Ground state of a quantum graph with one independent loop and five Dirichlet ends

The wires are AB, AF, BC, CD, CE, EF, AO, BO, CO, EO, FO of length 1. On each, the Hamiltonian is −d²/dx². At an end marked O, ψ = 0. At the vertices A to F, ψ is continuous and its outgoing slopes add up to zero. Bound the lowest level λ₁.

Bounds are rounded outwards (lower ones down, upper ones up), and the tabulated energies are rounded up. Gaps come from the printed bounds.

The total length is 11, and cutting CD would isolate a part from O, so rearrangement onto an interval with one free end gives λ₁ ≥ π²/484 ≥ 0.0203.

The torsion function w solves −w″ = 1. Its vertex values, named after the vertices, obey Σ(own − neighbour's)/ℓ = Σℓ/2, summed over a vertex's wires, of lengths ℓ:

6A − 2B − 2F = 3
−2A + 6B − 2C = 3
−B + 4C − D − E = 2
−2C + 2D = 1
−2C + 6E − 2F = 3
−2A − 2E + 6F = 3

So (A, B, C, D, E, F) = (35, 37, 43, 54, 37, 35)/22.

wire | ℓ | w, with x from the first end | maximum | ∫w | ∫w²
AB | 1 | 35/22 + 13x/22 − x²/2 | 1.765 at x = 13/22 | 1.720 | 2.959
AF | 1 | 35/22 + x/2 − x²/2 | 1.716 at x = 1/2 | 1.674 | 2.804
BC | 1 | 37/22 + 17x/22 − x²/2 | 1.980 at x = 17/22 | 1.902 | 3.623
CD | 1 | 43/22 + x − x²/2 | 27/11 at D | 2.288 | 5.257
CE | 1 | 43/22 + 5x/22 − x²/2 | 1.980 at x = 5/22 | 1.902 | 3.623
EF | 1 | 37/22 + 9x/22 − x²/2 | 1.765 at x = 9/22 | 1.720 | 2.959
AO | 1 | 35/22 − 12x/11 − x²/2 | 35/22 at A | 29/33 | 0.985
BO | 1 | 37/22 − 13x/11 − x²/2 | 37/22 at B | 0.924 | 1.091
CO | 1 | 43/22 − 16x/11 − x²/2 | 43/22 at C | 35/33 | 1.445
EO | 1 | 37/22 − 13x/11 − x²/2 | 37/22 at E | 0.924 | 1.091
FO | 1 | 35/22 − 12x/11 − x²/2 | 35/22 at F | 29/33 | 0.985

For a positive function, the least value of −w″/w is a lower bound (Barta), so λ₁ ≥ 1/max w ≥ 0.4074. As a trial state, w gives λ₁ ≤ ∫w/∫w² ≈ 15.87/26.82, at most 0.5918.

Grounding one more vertex (ψ = 0 there) gives a lowest level of at most λ₂. The new torsion function peaks at 47/22 for A, 1.782 for B, 53/40 for C, 25/16 for D, 1.782 for E and 47/22 for F. With C grounded it has A = 6/5, B = 9/10, D = 1/2, E = 9/10, F = 6/5 and peaks on AF, so Barta gives λ₂ ≥ 0.754.

With more digits, the energy of w is 15.871212/26.823072 ≈ 0.5917, and its variance is 11/26.823072 − 0.5917² ≈ 0.0599858. Temple's bound is 0.5917 − 0.0599858/(0.754 − 0.5917), so λ₁ ≥ 0.2221, no better than Barta's 0.4074. Each further step solves −v″ = w and replaces w by v. The table gives its energy and variance, and Temple's bound both with λ₂ ≥ 0.754 and with λ₂ ≥ 1.29, which an exact count of levels proves.

step | upper | variance | lower, with 0.754 | with 1.29 | smaller gap/upper | time so far
1 | 0.591701 | 0.0599858 | 0.2221 | 0.5057 | 15% | <1 ms
2 | 0.5810 | 0.00142 | 0.5727 | 0.5789 | 0.36% | 2 ms
3 | 0.579465 | 0.000256 | 0.57799 | 0.57910 | 0.063% | 3 ms
4 | 0.579181 | 5.053×10⁻⁵ | 0.578891 | 0.579109 | 0.012% | 5 ms